A one-dimensional mixture of four Bose gases and one Fermi gas with contact repulsion

Spinless particles fill an infinite line, with ħ = 1, total density 1 and pair potentials λc δ(x − x′). We bound the ground-state energy per particle, E, at λ = 0.02, 0.2, 1 and 10.

Species | Density | Mass | c with A | c with B | c with C | c with D | c with E
A (boson) | 0.3 | 1 | 4 | 2 | 1 | 1 | 0
B (boson) | 0.1 | 1 | 2 | 4 | 1 | 2 | 2
C (boson) | 0.2 | 1.25 | 1 | 1 | 8 | 2 | 0
D (boson) | 0.1 | 2 | 1 | 2 | 2 | 5 | 2
E (fermion) | 0.3 | 1 | 0 | 2 | 0 | 2 | –

Bounds on E and e(γ) are rounded outwards (lower ones down, upper ones up). Gaps come from the printed numbers.

A Lieb–Liniger gas of density n, inverse mass μ and coupling g has the energy density μn³e(γ)/2, with γ = g/(μn). Here e rises from γ at weak coupling to π²/3, and is enclosed from its integral equation, at the unrounded γ. The lowest state of any symmetry is bosonic, so this is a lower bound for any set of species that share μ and g. Split H into such pieces, where the μ's of those that hold a species add to at most its 1/mass, and the g's of those that hold a pair to at most its λc. The pieces' energies add to a lower bound. Like fermions never meet, so their coupling counts as ∞.

λ | Piece | n | μ | g | γ | e(γ) ≥ | Energy
0.02 | ABC | 0.6 | 0.21 | 0.02 | 0.159 | 0.13351 | 0.003028
0.02 | BDE | 0.5 | 0.021 | 0.04 | 3.81 | 1.5443 | 0.002027
0.02 | AB | 0.4 | 0.31 | 0.02 | 0.161 | 0.13548 | 0.001344
0.02 | AD | 0.4 | 0.25 | 0.02 | 0.200 | 0.16462 | 0.001317
0.02 | CD | 0.3 | 0.225 | 0.04 | 0.593 | 0.42146 | 0.001280
0.02 | A | 0.3 | 0.23 | 0.02 | 0.290 | 0.22903 | 0.000711
0.02 | C | 0.2 | 0.365 | 0.1 | 1.37 | 0.80801 | 0.001180
0.02 | E | 0.3 | 0.979 | ∞ | ∞ | 3.2898 | 0.043480
So E ≥ 0.05436.
0.2 | ABCD | 0.7 | 0.28 | 0.2 | 1.02 | 0.6490 | 0.03116
0.2 | BDE | 0.5 | 0.087 | 0.2 | 4.60 | 1.699 | 0.00924
0.2 | AB | 0.4 | 0.31 | 0.2 | 1.61 | 0.9074 | 0.00900
0.2 | BE | 0.4 | 0.063 | 0.2 | 7.94 | 2.140 | 0.00431
0.2 | CD | 0.3 | 0.089 | 0.2 | 7.49 | 2.095 | 0.00252
0.2 | DE | 0.4 | 0.044 | 0.2 | 11.4 | 2.398 | 0.00338
0.2 | A | 0.3 | 0.41 | 0.4 | 3.25 | 1.416 | 0.00784
0.2 | C | 0.2 | 0.431 | 1.2 | 13.9 | 2.527 | 0.00436
0.2 | E | 0.3 | 0.806 | ∞ | ∞ | 3.289 | 0.03579
So E ≥ 0.1076. Unused coupling: DD 0.2.
1 | ABCD | 0.7 | 0.37 | 1 | 3.86 | 1.555 | 0.0987
1 | BDE | 0.5 | 0.126 | 1 | 15.9 | 2.604 | 0.0205
1 | AB | 0.4 | 0.31 | 1 | 8.06 | 2.152 | 0.0213
1 | BE | 0.4 | 0.194 | 1 | 12.9 | 2.480 | 0.0154
1 | A | 0.3 | 0.32 | 2 | 20.8 | 2.743 | 0.0118
1 | C | 0.2 | 0.43 | 7 | 81.4 | 3.134 | 0.0054
1 | D | 0.1 | 0.004 | 3 | 7500 | 3.288 | 7×10⁻⁶
1 | E | 0.3 | 0.68 | ∞ | ∞ | 3.289 | 0.0302
So E ≥ 0.203. Unused coupling: CD 1, DE 1.
10 | ABCD | 0.7 | 0.5 | 6.9 | 19.7 | 2.717 | 0.2330
10 | ABC | 0.6 | 0.3 | 3.06 | 17.0 | 2.641 | 0.0856
10 | AB | 0.4 | 0.081 | 10 | 309 | 3.247 | 0.0084
10 | BE | 0.4 | 0.119 | 20 | 420 | 3.258 | 0.0124
10 | A | 0.3 | 0.119 | 20.04 | 561 | 3.266 | 0.0052
10 | E | 0.3 | 0.881 | ∞ | ∞ | 3.289 | 0.0391
So E ≥ 0.383. Unused coupling: AB 0.04, AC 0.04, AD 3.1, BB 0.04, BC 0.04, BD 13.1, CC 70.04, CD 13.1, DD 43.1, DE 20.

From above, a group of species shares one Lieb–Liniger wavefunction, with μ averaged over its particles and g over its pairs. Groups that overlap are independent, and add the mean field λc n n′ for each two of their species. Separate domains divide the line; n is then the density inside one, and its energy is weighted by its share.

λ | Group | Domain (share) | n | μ | g | γ | e(γ) ≤ | Energy
0.02 | A | 1 (1) | 0.3 | 1 | 0.08 | 0.267 | 0.2129 | 0.002874
0.02 | B | 1 (1) | 0.1 | 1 | 0.08 | 0.800 | 0.5372 | 0.000269
0.02 | C | 1 (1) | 0.2 | 0.8 | 0.16 | 1.00 | 0.6393 | 0.002046
0.02 | D | 1 (1) | 0.1 | 0.5 | 0.1 | 2.00 | 1.051 | 0.000263
0.02 | E | 1 (1) | 0.3 | 1 | ∞ | ∞ | 3.290 | 0.044415
Mean field adds 0.007000, so E ≤ 0.05687.
0.2 | AB | 1 (1) | 0.4 | 1 | 0.65 | 1.63 | 0.9123 | 0.02919
0.2 | C | 1 (1) | 0.2 | 0.8 | 1.6 | 10.0 | 2.311 | 0.00740
0.2 | D | 1 (1) | 0.1 | 0.5 | 1 | 20.0 | 2.725 | 0.00068
0.2 | E | 1 (1) | 0.3 | 1 | ∞ | ∞ | 3.290 | 0.04442
Mean field adds 0.05800, so E ≤ 0.1397.
1 | A | 1 (0.74) | 15/37 | 1 | 4 | 9.87 | 2.302 | 0.0568
1 | C | 1 (0.74) | 10/37 | 0.8 | 8 | 37.0 | 2.963 | 0.0173
1 | E | 1 (0.74) | 15/37 | 1 | ∞ | ∞ | 3.290 | 0.0811
1 | BD | 2 (0.26) | 10/13 | 0.75 | 3.25 | 5.63 | 1.868 | 0.0829
Mean field adds 0.0811, so E ≤ 0.320.
10 | AC | 1 (0.75) | 2/3 | 0.92 | 32 | 52.2 | 3.052 | 0.3120
10 | E | 1 (0.75) | 0.4 | 1 | ∞ | ∞ | 3.290 | 0.0790
10 | B | 2 (0.14) | 5/7 | 1 | 40 | 56.0 | 3.068 | 0.0783
10 | D | 3 (0.11) | 10/11 | 0.5 | 50 | 110 | 3.174 | 0.0656
So E ≤ 0.535.

Method | λ = 0.02 | λ = 0.2 | λ = 1 | λ = 10
E ≥, pieces of one species (0.04 s per λ) | 0.04986 | 0.0705 | 0.090 | 0.100
E ≥, pieces of up to two species (0.2 s) | 0.05374 | 0.0990 | 0.169 | 0.264
E ≥, pieces of up to three species (0.2 s) | 0.05436 | 0.1060 | 0.195 | 0.344
E ≥, pieces of up to four species (0.2 s) | 0.05436 | 0.1076 | 0.203 | 0.383
E ≥, pieces of up to five species (0.2 s) | 0.05436 | 0.1076 | 0.203 | 0.383
E ≤, all independent | 0.05687 | 0.1406 | 0.441 | 3.601
E ≤, one group | 1.49690 | 1.4969 | 1.497 | 1.497
E ≤, all apart | 0.16659 | 0.5025 | 0.979 | 1.406
E ≤, best grouping | 0.05687 | 0.1397 | 0.320 | 0.535
best gap/upper bound | 4.4% | 23% | 37% | 28%